Bose–Hubbard model on the Cairo pentagonal lattice at filling 3/2

Each site of the infinite Cairo pentagonal lattice holds any number of bosons, n = b†b. An A site (1/3 of all) has 4 AB bonds, and a B site has 2 AB bonds and 1 BB bond.
H = −Σ_AB K_ij − ¼ Σ_BB K_ij + Σ u_i, with K_ij = b_i†b_j + h.c. and u = (5/2)n(n − 1), to which B sites add −5n.
Bound e, the lowest energy per site at mean density ⟨n⟩ = 3/2.

Bounds and percentage ranges are rounded outwards (lower ends down, upper ends up). Gaps and other percentages come from the printed numbers.

Anderson's bound writes H as a sum of overlapping cluster Hamiltonians h, each at least its lowest level. A chemical potential handles the density: replacing u by v = u + 1.3n shifts e by 1.95. Each h conserves N = Σ n, so small N can be diagonalized (levels at or near the minimum are rounded down, to certified floors). For the tail of large N, h is bounded by a sum of one-site floors, since ±K_ij ≤ n_i + n_j.
An AB bond, from A to B, has h = −K₁₂ + ¼v₁ + (4/9)v₂. On |0, 3⟩, |1, 2⟩, |2, 1⟩, |3, 0⟩ it is [26/15, −√3, 0, 0; −√3, −89/120, −2, 0; 0, −2, 23/90, −√3; 0, 0, −√3, 4.725]. For N = 0…4 the lowest levels are 0, −2.063, −2.857, −2.8632, −2.061. For whole n the floor is 0.625n² − 1.3n ≥ 2n − 4.275 on A and (10/9)n² − (169/45)n ≥ 2n − 109/15 on B, so h ≥ 2N − 277/24, which is at least −1.5417 from N = 5 on.
A BB bond has h = −¼K₁₂ + (1/9)(v₁ + v₂). On |2, 1⟩, |3, 0⟩ (symmetrized) it is [−53/45, −¼√3; −¼√3, 13/30]. For N = 0…4 the lowest levels are 0, −0.661, −1.116, −1.2868, −1.196. For whole n the floor is (5/18)n² − (169/180)n ≥ 0.3n − 41/30 on each end, so h ≥ 0.3N − 41/15, which is at least −1.2334 from N = 5 on.
So e ≥ −1.95 + 4/3 × (−2.8632) + 1/3 × (−1.2868) ≥ −6.197.

For the star of bonds around an A site, let h be 0.91u + 0.37n at the centre, plus the mean of 1.4u + 1.2n − 3.4K over its 4 AB neighbours. For N = 0…12 the lowest levels are 0, −2.468, −4.612, −6.478, −8.046, −9.236, −9.994, −10.363, −10.3633, −9.984, −9.205, −8.027, −6.46. For whole n the floor is 2.275n² − 5.305n ≥ 1.8n − 5.11 on the centre and 0.875n² − 3.175n ≥ 1.8n − 7.05 on each of 4 tips, so h ≥ 1.8N − 33.31, which is at least −9.91 from N = 13 on.
For the star of bonds around a B site, let h be 0.24u + 0.02n at the centre, plus the mean of 0.045u + 0.14n − 0.3K over its 2 AB neighbours, plus 0.06u + 0.03n − 0.125K for its BB neighbour. For N = 0…8 the lowest levels are 0, −1.231, −1.633, −1.892, −2.02, −2.0771, −2.076, −2.021, −1.915, and none is below −1.759 from there to N = 11. For whole n the floor is 0.6n² − 2.205n ≥ 0.3n − 2.61 on the centre, 0.05625n² − 0.13625n ≥ 0.3n − 0.845 on each of 2 tips and 0.15n² − 0.545n ≥ 0.3n − 1.185 on one tip, so h ≥ 0.3N − 5.485, which is at least −1.885 from N = 12 on.
The stars add up to H with u replaced by u + 0.65n, so e ≥ −0.975 + 1/3 × (−10.3633) + 2/3 × (−2.0771) ≥ −5.815.

Trial states bound e from above. The best Gutzwiller product of one-site states that was found has probabilities P(0), P(1), … ≈ 0.213, 0.513, 0.237, 0.035, 0.002, <0.001, … with |⟨b⟩| = 1.00 on A, and 0.023, 0.369, 0.499, 0.103, 0.006, <0.001, … with |⟨b⟩| = 1.14 on B. From its unrounded amplitudes, on-site energy −2.2587 and hopping −3.2641 give e ≤ −5.522. Products of clusters of 2 sites, holding 1/4 of the AB bonds and 1/2 of the BB bonds, give −5.546. Those of 4 sites, holding 9/16 of the AB bonds, give −5.577.

In the table, a cluster's bonds first have equal weights within a class, each with its share of its ends. Then each u, n and bond gets its own weight. The chemical potential is optimized for every entry. Sectors up to the listed N (lower for a row's smaller clusters) are certified one by one, on symmetric states, which hold the lowest level by Perron–Frobenius. A double star is a bond and every bond that touches it. Gaps from the reweighted bounds to −5.577 are relative to T = 3.28, the size of the hopping energy in the cluster product.
clusters | sites | N ≤ | states in the largest sector | e ≥ (equal) | e ≥ (reweighted) | gap | seconds
bonds | 2, 2 | 24 | 25 | −6.196 | −6.185 | 19% | 0.2
stars | 5, 4 | 16 | 359 | −5.829 | −5.814 | 7.2% | 1
pentagons | 5 | 13 | 1204 | −5.840 | −5.830 | 7.7% | 0.4
double stars | 7, 6 | 21 | 69146 | −5.802 | −5.746 | 5.2% | 45

Once averaged over the lattice's symmetries, a state has the same ⟨n⟩, ⟨u⟩ and ⟨K⟩ throughout each class, and reweighting exploits that. The optimum of the equally weighted double stars has these uncertified averages (leaving out a cluster whose bonds' best weights are nearly 0, where any missing share lies):
part | averages | its best share of the class's u or K
α: 1 B site of degree 3 | ⟨n⟩ = 1.68, ⟨u⟩ = −4.38 | 0.51
β: 1 A site of degree 4 | ⟨n⟩ = 1.09, ⟨u⟩ = 1.66 | 0.91
γ: 3 B sites of degree 1 | ⟨n⟩ = 1.69, ⟨u⟩ = −4.46 | 0.43
δ: 1 A site of degree 1 | ⟨n⟩ = 1.13, ⟨u⟩ = 1.58 | 0.09
ε: 1 B site of degree 1 | ⟨n⟩ = 1.77, ⟨u⟩ = −4.38 | 0.05
1 AB bond α–β | ⟨K⟩ = 2.25 | 0.33
3 AB bonds β–γ | ⟨K⟩ = 2.36 | 0.53
1 AB bond α–δ | ⟨K⟩ = 2.44 | 0.13
1 BB bond α–ε | ⟨K⟩ = 2.66 | 0.97
After reweighting, ⟨u⟩ = −4.40 on B sites, ⟨u⟩ = 1.70 on A sites, ⟨K⟩ = 2.37 on AB bonds and ⟨K⟩ = 2.62 on BB bonds. Leaving the weights of n, of u or of the bonds unoptimized gives −5.761, −5.790 or −5.793. With all weights free, also making equivalent sites agree on every P(n) up to n = 5 adds nothing visible. Thus −5.746 ≤ e ≤ −5.577, and the Gutzwiller bound is too high by 1.6% to 6.9% of T.

With the hopping scaled by s, using reweighted stars:
s | e ≥ | Gutzwiller e ≤ | its largest |⟨b⟩|
1/4 | −3.660 | −3.555 | 0.74
1/2 | −4.248 | −4.050 | 1.01
3/4 | −4.992 | −4.739 | 1.10
5/4 | −6.689 | −6.364 | 1.16
3/2 | −7.601 | −7.249 | 1.18
2 | −9.507 | −9.108 | 1.19
As e is concave in s, the true hopping energy at s = 1 is at least (−9.507 + 5.577)/1 = −3.93 and at most (−5.577 + 4.248)/0.5 = −2.658.